Three spin-½ fermions on a ring with a sideways force

Three spin-½ fermions (ħ = m = 1) move in the continuum on a ring of circumference 4, with −2 ≤ x ≤ 2, in the potential v(x) = −0.5 cos(πx/2). They have the softened dipolar repulsion w(r) = 1/(r² + 0.5625)^(3/2) along the chord r = (4/π)|sin(πΔx/4)|. E is the lowest doublet without flux. What does a flux Φ of half a quantum do?

Bounds, including those on w and one-particle levels, are rounded outwards (lower ones down, upper ones up). Tabulated gaps come from the printed numbers.

The lowest one-particle levels are:
Φ | orbital | free wavenumber | energy to first order in v | certified at least
0 | 1 | 0 | 0 + 0 | −0.095
0 | 2, 3 | ±(1/2)π | 1.234 + 0 ± 0 | 1.216, 1.311
0 | 4, 5 | ±π | 4.935 + 0 ± 0 | 4.941, 4.941
½ | 1, 2 | ±(1/4)π | 0.308 + 0 ± 0.250 | 0.035, 0.530
½ | 3, 4 | ±(3/4)π | 2.776 + 0 ± 0 | 2.786, 2.791
Dropping w gives E ≥ −2 × 0.095 + 1.216 = 1.026, and w ≥ w(4/π) ≥ 0.309 for each of three pairs raises that to 1.953.

A preliminary trial state gives E ≤ 3.36. Bazley's inequality w ≥ P[P(w + c)⁻¹P]⁻¹P − c holds for any projection P and shift c > 0. If P keeps the orbital products with energy under the cutoff 3.36 + 3c, all others stay at or above 3.36, and a finite matrix gives the bound. Projected singly, the pairs in the orbitals (1,1,2), even or odd under exchange, would trade means for harmonic means:
pair | number | ⟨w⟩ | 1/⟨1/(w + 0.15)⟩ − 0.15
(1,1) even | 1 | 1.044 | 0.701
(1,2) odd | 1.5 | 0.943 − 0.421 ≈ 0.522 | 0.443
(1,2) even | 0.5 | 0.943 + 0.421 ≈ 1.364 | 1.029
First order is about 1.026 + 1.044 + 1.5 × 0.522 + 0.5 × 1.364 ≈ 3.535. The cutoff 3.81 keeps seven doublets and gives 3.030. The best trial state's main configurations in the first eight orbitals have these uncertified weights.
orbitals | energy | in that matrix's lowest state | in the best trial state
(1,1,2) | −2 × 0.095 + 1.216 = 1.026 | 0.9672 | 0.9371
(1,2,3) | −0.095 + 1.216 + 1.311 = 2.432 | 0.0328 | 0.0376
(2,3,3) | 1.216 + 2 × 1.311 = 3.838 | left out | 0.0141
(1,2,5) | −0.095 + 1.216 + 4.941 = 6.062 | left out | 0.0044
(1,3,4) | −0.095 + 1.311 + 4.941 = 6.157 | left out | 0.0035
(1,1,4) | −2 × 0.095 + 4.941 = 4.751 | left out | 0.0021
(2,4,4) | 1.216 + 2 × 4.941 = 11.098 | left out | 0.0003
all others | – | under 0.0005 | 0.0009

Rayleigh–Ritz gives upper bounds, and gaps are relative to w's effect, 2.33.
c | cutoff | states | lower | upper | gap | time
0.15 | 3.81 | 7 | 3.03 | 3.45 | 18% | 30 ms
1 | 6.36 | 18 | 3.316 | 3.367 | 2.2% | 30 ms
3 | 12.36 | 48 | 3.347 | 3.358 | 0.47% | 40 ms
7 | 24.36 | 120 | 3.35438 | 3.35504 | 0.028% | 50 ms
15 | 48.36 | 338 | 3.354832 | 3.354869 | 0.0016% | 0.11 s
30 | 93.36 | 922 | 3.3548567 | 3.3548576 | 3.9×10⁻⁵% | 0.53 s
At the fixed cutoff 48.36, c = 0.75 gives 3.354557, c = 7.5 gives 3.354800, c = 15 gives 3.354832 and c = 16.5 gives only the omitted states' 48.36 − 3 × 16.5 = −1.14. Altogether 3.3548567 ≤ E ≤ 3.3548576. Even without w, the enclosures of the orbital energies would leave a gap of 4.7×10⁻⁷.

The same method encloses the other states.
state | bound without w | main orbitals and weight | lower | upper | minus E
lowest quartet at Φ = 0 | 2.432 | (1,2,3), over 99% | 4.1595077 | 4.1595087 | [0.8046501, 0.8046520]
lowest doublet at Φ = ½ | 0.600 | (1,1,2), 96% | 2.9232687 | 2.9232696 | [−0.4315889, −0.4315871]
lowest quartet at Φ = ½ | 3.351 | (1,2,3), over 99% | 5.0802964 | 5.0802974 | [1.7254388, 1.7254407]
The flux lowers the ground state by between 0.4315871 and 0.4315889. The ground state is a doublet at both fluxes.

Other repulsions give:
w | ground state at Φ = 0 | at Φ = ½ | shift
0.1/(r² + 0.5625)^(3/2) | doublet [1.27580, 1.27581] | doublet [0.84693, 0.84694] | [−0.42888, −0.42886]
0.25/(r² + 0.5625)^(3/2) | doublet [1.64146, 1.64147] | doublet [1.20889, 1.20891] | [−0.43258, −0.43255]
0.5/(r² + 0.5625)^(3/2) | doublet [2.23232, 2.23233] | doublet [1.79707, 1.79709] | [−0.43526, −0.43523]
1.5/(r² + 0.5625)^(3/2) | doublet [4.41365, 4.41367] | doublet [3.99230, 3.99231] | [−0.42137, −0.42134]